Bose–Hubbard model on the diamond chain at filling 3/2

Each site of the infinite diamond chain (each hub A is linked to the next through two B sites, which share a rung) holds any number of bosons, n = b†b. An A site (1/3 of all) has 4 side bonds, and a B site has 2 side bonds and 1 rung bond.
H = −Σ_side K_ij − 2 Σ_rung K_ij + Σ u_i, with K_ij = b_i†b_j + h.c. and u = 8n(n − 1).
Bound e, the lowest energy per site at mean density ⟨n⟩ = 3/2.

Bounds and percentage ranges are rounded outwards (lower ends down, upper ends up). Gaps and other percentages come from the printed numbers.

Anderson's bound writes H as a sum of overlapping cluster Hamiltonians h, each at least its lowest level. A chemical potential handles the density: replacing u by v = u − 10.2n shifts e by −15.3. Each h conserves N = Σ n, so small N can be diagonalized (levels at or near the minimum are rounded down, to certified floors). For the tail of large N, h is bounded by a sum of one-site floors, since ±K_ij ≤ n_i + n_j.
A side bond, from A to B, has h = −K₁₂ + ¼v₁ + ¼v₂. On |0, 3⟩, |1, 2⟩, |2, 1⟩, |3, 0⟩ it is [4.35, −√3, 0, 0; −√3, −3.65, −2, 0; 0, −2, −3.65, −√3; 0, 0, −√3, 4.35]. For N = 0…4 the lowest levels are 0, −3.55, −5.928, −5.9416, −4.257. For whole n the floor is 2n² − 5.55n ≥ 5n − 13.65 on A and 2n² − 5.55n ≥ 5n − 13.65 on B, so h ≥ 5N − 27.3, which is at least −2.3 from N = 5 on.
A rung bond has h = −2K₁₂ + ½(v₁ + v₂). On |2, 1⟩, |3, 0⟩ (symmetrized) it is [−11.3, −2√3; −2√3, 8.7]. For N = 0…4 the lowest levels are 0, −7.1, −11.857, −11.8831, −8.513. For whole n the floor is 4n² − 11.1n ≥ 9n − 24.3 on each end, so h ≥ 9N − 48.6, which is at least −3.6 from N = 5 on.
So e ≥ 15.3 + 4/3 × (−5.9416) + 1/3 × (−11.8831) ≥ 3.416.

For the star of bonds around an A site, let h be 0.75u − 10.83n at the centre, plus the mean of 0.54u − 7.5n − 2.48K over its 4 side neighbours. For N = 0…12 the lowest levels are 0, −10.999, −13.751, −16.137, −18.218, −19.959, −21.043, −21.515, −21.5403, −21.136, −20.207, −18.67, −16.636. For whole n the floor is 6n² − 19.31n ≥ 1.8n − 18.22 on the centre and 1.08n² − 3.575n ≥ 1.8n − 6.43 on each of 4 tips, so h ≥ 1.8N − 43.94, which is at least −20.54 from N = 13 on.
For the star of bonds around a B site, let h be 0.52u − 7.24n at the centre, plus the mean of 0.125u − 1.44n − 0.76K over its 2 side neighbours, plus 0.21u − 2.72n − K for its rung neighbour. For N = 0…10 the lowest levels are 0, −7.492, −10.711, −11.995, −12.915, −13.511, −13.5996, −13.339, −12.647, −11.545, −10.05. For whole n the floor is 4.16n² − 13.16n ≥ 1.5n − 12.68 on the centre, 0.5n² − 1.6n ≥ 1.5n − 4.8 on each of 2 tips and 1.68n² − 5.4n ≥ 1.5n − 7.08 on one tip, so h ≥ 1.5N − 29.36, which is at least −12.86 from N = 11 on.
The stars add up to H with u replaced by u − 13.71n, so e ≥ 20.565 + 1/3 × (−21.5403) + 2/3 × (−13.5996) ≥ 4.318.

Trial states bound e from above. The best Gutzwiller product of one-site states that was found has probabilities P(0), P(1), … ≈ 0.019, 0.498, 0.447, 0.035, 0.001, <0.001, … with |⟨b⟩| = 0.99 on A, and 0.019, 0.498, 0.447, 0.035, 0.001, <0.001, … with |⟨b⟩| = 0.99 on B. From its unrounded amplitudes, on-site energy 8.895 and hopping −3.928 give e ≤ 4.967. Products of clusters of 2 and 1 sites, holding all the rung bonds, give 4.844. Matrix-product states of bond dimension 2, 4, 8 and 12 give 4.660, 4.580, 4.572 and 4.570.

In the table, a cluster's bonds first have equal weights within a class, each with its share of its ends. Then each u, n and bond gets its own weight. The chemical potential is optimized for every entry. Sectors up to the listed N (lower for a row's smaller clusters) are certified one by one, on symmetric states, which hold the lowest level by Perron–Frobenius. A double star is a bond and every bond that touches it. A star's rim is the bonds among its tips. 'With all neighbours' adds every adjacent site, and all bonds among them. A ball of radius 2 has the sites within two steps of one, and their bonds. An asterisk means that the tail's floor is reached, so a higher N could do better. Gaps from the reweighted bounds to 4.570 are relative to T = 4.22, the size of the hopping energy in the matrix-product state.
clusters | sites | N ≤ | states in the largest sector | e ≥ (equal) | e ≥ (reweighted) | gap | seconds
bonds | 2, 2 | 24 | 25 | 3.416 | 3.416 | 27% | 0.2
triangles | 3 | 8 | 25 | 4.197 | 4.197 | 8.8% | 0.06
two triangles on one bond | 4 | 10 | 91 | 4.268 | 4.268 | 7.2% | 0.1
stars | 5, 4 | 13 | 194 | 4.305 | 4.323 | 5.9% | 0.5
stars with their rims | 5, 4 | 13 | 386 | 4.330 | 4.407 | 3.9% | 0.7
double stars | 6, 4 | 18 | 18832 | 4.345 | 4.428 | 3.4% | 11
triangles with all neighbours | 6 | 15 | 5016 | 4.389 | 4.434 | 3.2% | 2
bonds with all neighbours | 6, 4 | 15 | 5016 | 4.338 | 4.433 | 3.2% | 3
balls of radius 2 | 7, 8 | 19 | 62701 | 4.449 | 4.489* | 1.9% | 27

For the balls of radius 2, leaving the weights of n, of u or of the bonds unoptimized gives 4.460, 4.457 or 4.450. With all weights free, also making equivalent sites agree on every P(n) up to n = 5 gives 4.490. Thus 4.490 ≤ e ≤ 4.570, and the Gutzwiller bound is too high by 9.4% to 12% of T.

With the hopping scaled by s, using reweighted triangles with all neighbours:
s | e ≥ | Gutzwiller e ≤ | its largest |⟨b⟩|
1/4 | 7.288 | 7.435 | 0.80
1/2 | 6.438 | 6.733 | 0.88
3/4 | 5.478 | 5.903 | 0.94
5/4 | 3.321 | 3.945 | 1.03
3/2 | 2.153 | 2.855 | 1.06
2 | −0.307 | 0.518 | 1.10
As e is concave in s, the true hopping energy at s = 1 is at least (2.153 − 4.57)/0.5 = −4.834 and at most (4.57 − 6.438)/0.5 = −3.736.